Lehmann's bounds on three ³Bu levels of He₂H₃⁵⁺ (flat bow tie, R = 1.5 bohr)

Two electrons move in the continuum around fixed nuclei: the equilateral triangles H(1)–He(1)–H(2) and H(1)–H(3)–He(2), of side R, point in opposite directions from H(1), in one plane, with He(1) on the same side as H(3), where R = 1.5. In atomic units Ĥ = h₁ + h₂ + 1/r₁₂, with h = −∇²/2 − 1/r_H(1) − 2/r_He(1) − 1/r_H(2) − 1/r_H(3) − 2/r_He(2). Energies omit the nuclear repulsion, 2·1/1.5 + 4·2/1.5 + 2·2/2.598 + 1/3 + 4/3 ≈ 9.873. The point group is C2h, with H(1) at (0, 0, 0), He(1) at (1.50, 0, 0) and H(2) at (0.75, −1.30, 0) and the others placed by symmetry. In the sector ³Bu (transforming like x), the levels are E₀ ≤ E₁ ≤ …, with each multiplet counted once. Enclose the lowest few together.

Energy bounds are rounded outwards (lower ones and ρ down, upper ones up), and certified gaps are rounded up. Heights above E₀ and their percentages come from the printed bounds.

The states of h below −1.41 are counted by the eigenvalues above 1 of its Birman–Schwinger kernel. Expanding that in 1925 Sturmians, with a bound on the rest, shows that eigenvalue number 21 is at most 0.966, so there are only 20: 7×ag + 7×bu + 4×au + 2×bg. Gaussian orbitals |i⟩ approximate those, and 3×ag + 2×bg + 4×bu + au more allow for correlation. Bounds on their residuals prove h ≥ Σ eᵢ|i⟩⟨i| − 1.41(1 − P), where P projects on all 30. These are the main ones used below, with their radius about the centre of charge, their mean inverse distance from each kind of centre (which shows where they sit) and their e:

orbital | √⟨r²⟩ | ⟨1/r_H(1)⟩ | ⟨1/r_He(1)⟩ | ⟨1/r_H(2)⟩ | e
1ag | 1.36 | 1.02 | 0.98 | 0.63 | −4.709
1bu | 1.59 | 0.71 | 1.19 | 0.58 | −4.404
2ag | 1.50 | 1.10 | 0.95 | 0.60 | −3.429
2bu | 1.67 | 0.72 | 0.57 | 0.83 | −3.205
3ag | 1.9 | 0.72 | 0.54 | 0.82 | −2.702
4ag | 2.3 | 0.58 | 0.49 | 0.45 | −2.250
3bu | 2.6 | 0.55 | 0.55 | 0.45 | −2.044
4bu | 2.3 | 0.53 | 0.60 | 0.51 | −1.956

Without repulsion a configuration has its bare energy, the sum of its e. A state with an electron outside P is only known to lie above −4.709 − 1.41 = −6.119, a ceiling on every bound from these orbitals. Bazley's projection restores part of the repulsion: by Cauchy–Schwarz, 1/r₁₂ is at least the operator that is (Q r₁₂ Q)⁻¹ on a set Q of configurations and 0 elsewhere, so that replacement lowers every level.

Alone in Q, a configuration is lifted by 1/⟨r₁₂⟩, which is less than its true ⟨1/r₁₂⟩, while the others stay at their bare energies. The lowest few are:

sector | configuration | bare | ⟨r₁₂⟩ | bare + 1/⟨r₁₂⟩ | ⟨1/r₁₂⟩
³Bu | 1ag 1bu | −4.709 − 4.404 = −9.113 | 2.533 | −8.72 | 0.439
³Bu | 1ag 2bu | −4.709 − 3.205 = −7.914 | 2.147 | −7.45 | 0.537
³Bu | 1bu 2ag | −4.404 − 3.429 = −7.833 | 2.303 | −7.40 | 0.540
³Bu | 1bu 3ag | −4.404 − 2.702 = −7.106 | 2.397 | −6.69 | 0.504
³Bu | 1ag 3bu | −4.709 − 2.044 = −6.753 | 2.679 | −6.38 | 0.474
³Bu | 1ag 4bu | −4.709 − 1.956 = −6.665 | 2.493 | −6.26 | 0.481
³Bu | 1bu 4ag | −4.404 − 2.250 = −6.654 | 2.628 | −6.27 | 0.451

That projection supplies a ρ ≤ Eₙ. Take the lowest n Ritz functions ψ of K correlated Gaussians, with upper bounds λ and residuals r = (Ĥ − λ)ψ. If their matrix of (Ĥ − x)(Ĥ − ρ) has k negative eigenvalues, then at least k levels lie between x and ρ, so Eₙ₋ₖ > x. That is Lehmann's bound. Even with half its kinetic energy, h is certified to stay above −7.7. So with T the electrons' kinetic energy and any s > 0, Ĥ + c ≥ (T + s)/2 for c = 15.4 + s/2. Dividing the product by Ĥ + c gives a weighted bound, in which (ρ + c)μ takes the place of ‖r‖² when x is near λ, for a certified μ ≥ 2⟨r|(T + s)⁻¹|r⟩. For comparison, "one by one" estimates the gap from applying that to single functions from the top down, each taking as its ρ the better of the result for the level above and Bazley's bound on it.

³Bu has 10·11 (ag⊗bu) + 5·4 (au⊗bg) = 130 configurations. With Q made from the lowest orbitals:

orbitals | size of Q | E₀ ≥ | E₁ ≥ | E₂ ≥ | E₃ ≥
2 | 1 | −8.719 | −7.914 | −7.833 | −7.106
3 | 2 | −8.703 | −7.914 | −7.364 | −7.106
4 | 4 | −8.703 | −7.457 | −7.350 | −7.106
6 | 6 | −8.700 | −7.446 | −7.350 | −6.753
9 | 13 | −8.696 | −7.440 | −7.329 | −6.665
13 | 27 | −8.695 | −7.433 | −7.324 | −6.656
20 | 57 | −8.695 | −7.431 | −7.319 | −6.645
25 | 88 | −8.692 | −7.428 | −7.308 | −6.641
30 | 130 | −8.691 | −7.424 | −7.300 | −6.636

Take n = 3, ρ = −6.636, s = 5 and c = 17.9. In brackets is each Ritz value's gap to its weighted lower bound, with both rounded outwards:

K | λ₀ | λ₁ | λ₂ | seconds
6 | −8.575 (2.154) | −7.205 (3.058) | −7.098 (2.396) | 0.5
12 | −8.649 (0.634) | −7.314 (1.611) | −7.214 (1.418) | 1
24 | −8.676 (0.122) | −7.391 (0.602) | −7.261 (0.649) | 2.1
48 | −8.6846 (0.0312) | −7.408 (0.157) | −7.282 (0.175) | 6.1
96 | −8.6869 (0.0055) | −7.4140 (0.0348) | −7.286 (0.034) | 19
192 | −8.68731 (0.00090) | −7.4151 (0.0059) | −7.2877 (0.0055) | 73

At K = 192, the certified gaps compare with the estimates from the matrix's diagonal alone:

level | ‖r‖²/(ρ − λ) | unweighted gap | μ(ρ + c)/(ρ − λ) | weighted gap | one by one
E₀ | 0.381/2.05131 ≈ 0.19 | 0.20 | 0.000162·11.264/2.05131 ≈ 0.00089 | 0.00090 | 0.0013
E₁ | 0.362/0.7791 ≈ 0.46 | 0.51 | 0.000402·11.264/0.7791 ≈ 0.0058 | 0.0059 | 0.035
E₂ | 0.418/0.6517 ≈ 0.64 | 0.60 | 0.000314·11.264/0.6517 ≈ 0.0054 | 0.0055 | 0.0054

level | leading configurations (uncertified) | best enclosure | height above E₀
E₀ | 1ag 1bu 99% | [−8.68821, −8.68731] | —
E₁ | 1ag 2bu 87%, 1bu 2ag 10% | [−7.4210, −7.4151] | [1.26631, 1.27311] (±0.27%)
E₂ | 1bu 2ag 87%, 1ag 2bu 10% | [−7.2932, −7.2877] | [1.39411, 1.40051] (±0.23%)